Casimir bounds for a Heisenberg magnet on an infinite decorated chain of five sites per cell

Site i has spin sᵢ and spin vector Sᵢ (ħ = 1). H is the sum of h over all shifts of the site numbers by multiples of 5. Enclose the ground-state energy per cell, e₀, for
  (a) h = S₁·S₄ + S₂·S₅ + S₃·S₄ − S₃·S₅ + 2S₃·S₇ − S₃·S₈, with spin 3/2 on site 1; 1 on sites 2 and 4; 2 on sites 3 and 5
  (b) h = 3S₁·S₄ + 3S₂·S₅ + 2S₃·S₄ + 2S₃·S₅ + 3S₃·S₇ + 2S₃·S₈, with spin 1/2 on sites 1, 2, 3 and 4; 1 on site 5
  (c) h = 4S₁·S₄ + S₂·S₅ + 5S₃·S₄ + 4S₃·S₅ + 5S₃·S₇ + S₃·S₈, with all spins 1
  (d) h = 2S₁·S₄ + S₂·S₅ + 2S₃·S₄ + 3S₃·S₅ + 3S₃·S₇ + S₃·S₈, with all spins 1

Bounds are rounded outwards (lower ones down, upper ones up). Percentages come from the rounded numbers as printed.

(a) Giving each term its own lowest eigenvalue, e₀ ≥ −45/2. Larger blocks can do better, and the addition of angular momenta solves some of them. Translates of a term count as the same term.

If the spins of two groups of sites add up to p ≥ q, the scalar product of their spin vectors is at least −q(p + 1). Allowing stars (a site with some of its neighbours), write h as the sum of the left sides in
  −S₃·S₅ ≥ −4
  −S₃·S₈ ≥ −4
  S₇·S₃ ≥ −1·3 = −3
  S₇·(S₃ + S₁₀) ≥ −1·5 = −5
  S₄·(S₁ + S₃) ≥ −1·(9/2) = −9/2
The shared terms add up: 1 + 1 = 2 for S₃·S₇. So e₀ ≥ −41/2 = −20.5. Allowing bipartite blocks (two groups with every bond between them) gains nothing.

For an upper bound, take the state, repeated every five sites, with
  S₃ + S₁₀ (spin 4) and S₇ coupled to spin 3 up, with scalar product −5 and ⟨S₃ᶻ⟩ = ⟨S₁₀ᶻ⟩ = 15/8, ⟨S₇ᶻ⟩ = −3/4
  S₁ᶻ = 3/2, S₄ᶻ = −1
In a group of sites at its largest spin p, Sᵢ acts as sᵢ/p times the group's spin, and an inner bond gives sᵢsⱼ. The moments follow from a rule: if spins p and q are coupled to total spin S with Sᶻ = S, the first has the mean z component [S(S+1) + p(p+1) − q(q+1)]/(2S + 2). A bond between separate factors of the state gives ⟨Sᵢᶻ⟩⟨Sⱼᶻ⟩. This gives ⟨h⟩ = (3/2)·(−1) − 5/2 + (15/8)·(−1) − (15/8)·(15/8) + 2·(−5/2) − (15/8)·(15/8) = −573/32 ≤ −17.9062.

Hence −20.5 ≤ e₀ ≤ −17.9062, a gap of 14% of the trial energy's depth below the spectrum's mean (at 0).

(b) Term by term, e₀ ≥ −25/2.

Allowing stars, write h as the sum of the left sides in
  2S₁·S₄ ≥ −2·(1/2)·(3/2) = −3/2
  2S₇·(S₃ + S₁₀) ≥ −2·(1/2)·(5/2) = −5/2
  S₈·(S₃ + S₉ + S₁₀ + S₁₂ + S₁₃) ≥ −(1/2)·4 = −2
  S₄·(S₁ + S₃) ≥ −(1/2)·2 = −1
  S₅·(S₂ + S₃) ≥ −1·2 = −2
Here 2 + 1 = 3 for S₁·S₄, S₃·S₇, S₂·S₅; 1·2 = 2 for S₃·S₈; 1 + 1 = 2 for S₃·S₄, S₃·S₅. So e₀ ≥ −9. Allowing bipartite blocks gains nothing.

For an upper bound, take the state, repeated every five sites, with
  S₅ and S₂ + S₃ (spin 1) coupled to spin 0, with scalar product −2
  the singlet S₁·S₄ = −3/4
This gives ⟨h⟩ = 3·(−3/4) + 3·(−1) + 2·(−1) = −29/4 = −7.25.

Hence −9 ≤ e₀ ≤ −7.25, a gap of 24% of the trial energy's depth below the spectrum's mean (at 0).

(c) Term by term, e₀ ≥ −40.

Allowing stars, write h as the sum of the left sides in
  3S₁·S₄ ≥ −3·1·2 = −6
  S₇·(S₃ + S₁₀) ≥ −1·3 = −3
  (7/2)S₃·(S₄ + S₅ + S₇) ≥ −(7/2)·1·4 = −14
  (1/2)S₈·(S₃ + S₉ + S₁₀ + S₁₂ + S₁₃) ≥ −(1/2)·1·6 = −3
  S₄·(S₁ + S₃) ≥ −3
Here 3 + 1 = 4 for S₁·S₄; 1 + 7/2 + 1/2 = 5 for S₃·S₇; 7/2 + 1/2 + 1 = 5 for S₃·S₄; 7/2 + 1/2 = 4 for S₃·S₅; (1/2)·2 = 1 for S₃·S₈. So e₀ ≥ −29. Allowing bipartite blocks gains nothing.

For an upper bound, take the state, repeated every ten sites, with
  S₁ + S₃ (spin 2) and S₄ + S₅ + S₇ (spin 3) coupled to spin 1 up, with scalar product −8 and ⟨S₁ᶻ⟩ = ⟨S₃ᶻ⟩ = −1/2, ⟨S₄ᶻ⟩ = ⟨S₅ᶻ⟩ = ⟨S₇ᶻ⟩ = 2/3
  S₁₀ + S₁₂ (spin 2) and S₈ coupled to spin 1 down, with scalar product −3 and ⟨S₈ᶻ⟩ = 1/2, ⟨S₁₀ᶻ⟩ = ⟨S₁₂ᶻ⟩ = −3/4
  the singlet S₆·S₉ = −2
Two cells give e₀ ≤ [4·(−4/3) + (−3/4)·(2/3) + 5·(−4/3) + 4·(−4/3) + 5·(−4/3) + (−1/2)·(1/2) + 4·(−2) + (2/3)·(−3/4) + 4·(−3/2) + 5·(−3/2) + (1/2)·(−1/2)]/2 = −47/2 = −23.5.

Hence −29 ≤ e₀ ≤ −23.5, a gap of 23% of the trial energy's depth below the spectrum's mean (at 0).

(d) Term by term, e₀ ≥ −24.

Allowing stars, write h as the sum of the left sides in
  2S₁·S₄ ≥ −2·1·2 = −4
  (1/2)S₇·(S₃ + S₁₀) ≥ −(1/2)·1·3 = −3/2
  (1/2)S₃·(S₅ + S₇) ≥ −3/2
  (3/2)S₃·(S₄ + S₅ + S₇) ≥ −(3/2)·1·4 = −6
  (1/2)S₈·(S₃ + S₉ + S₁₀ + S₁₂ + S₁₃) ≥ −3
  (1/2)S₅·(S₂ + S₃) ≥ −3/2
Here 1/2 + 1/2 + 3/2 + 1/2 = 3 for S₃·S₇; 1/2 + 1/2 = 1 for S₂·S₅; 1/2 + 3/2 + 1/2 + 1/2 = 3 for S₃·S₅; 3/2 + 1/2 = 2 for S₃·S₄; (1/2)·2 = 1 for S₃·S₈. So e₀ ≥ −35/2 = −17.5. Allowing bipartite blocks gains nothing.

For an upper bound, take the state, repeated every ten sites, with
  S₅ + S₇ (spin 2) and S₃ coupled to spin 1 up, with scalar product −3 and ⟨S₃ᶻ⟩ = −1/2, ⟨S₅ᶻ⟩ = ⟨S₇ᶻ⟩ = 3/4
  S₈ and S₁₀ + S₁₂ (spin 2) coupled to spin 1 down, with scalar product −3 and ⟨S₈ᶻ⟩ = 1/2, ⟨S₁₀ᶻ⟩ = ⟨S₁₂ᶻ⟩ = −3/4
  the singlets S₁·S₄ = S₆·S₉ = −2
Two cells give e₀ ≤ [2·(−2) + (−3/4)·(3/4) + 3·(−3/2) + 3·(−3/2) + (−1/2)·(1/2) + 2·(−2) + (3/4)·(−3/4) + 3·(−3/2) + 3·(−3/2) + (1/2)·(−1/2)]/2 = −221/16 = −13.8125.

Hence −17.5 ≤ e₀ ≤ −13.8125, a gap of 27% of the trial energy's depth below the spectrum's mean (at 0).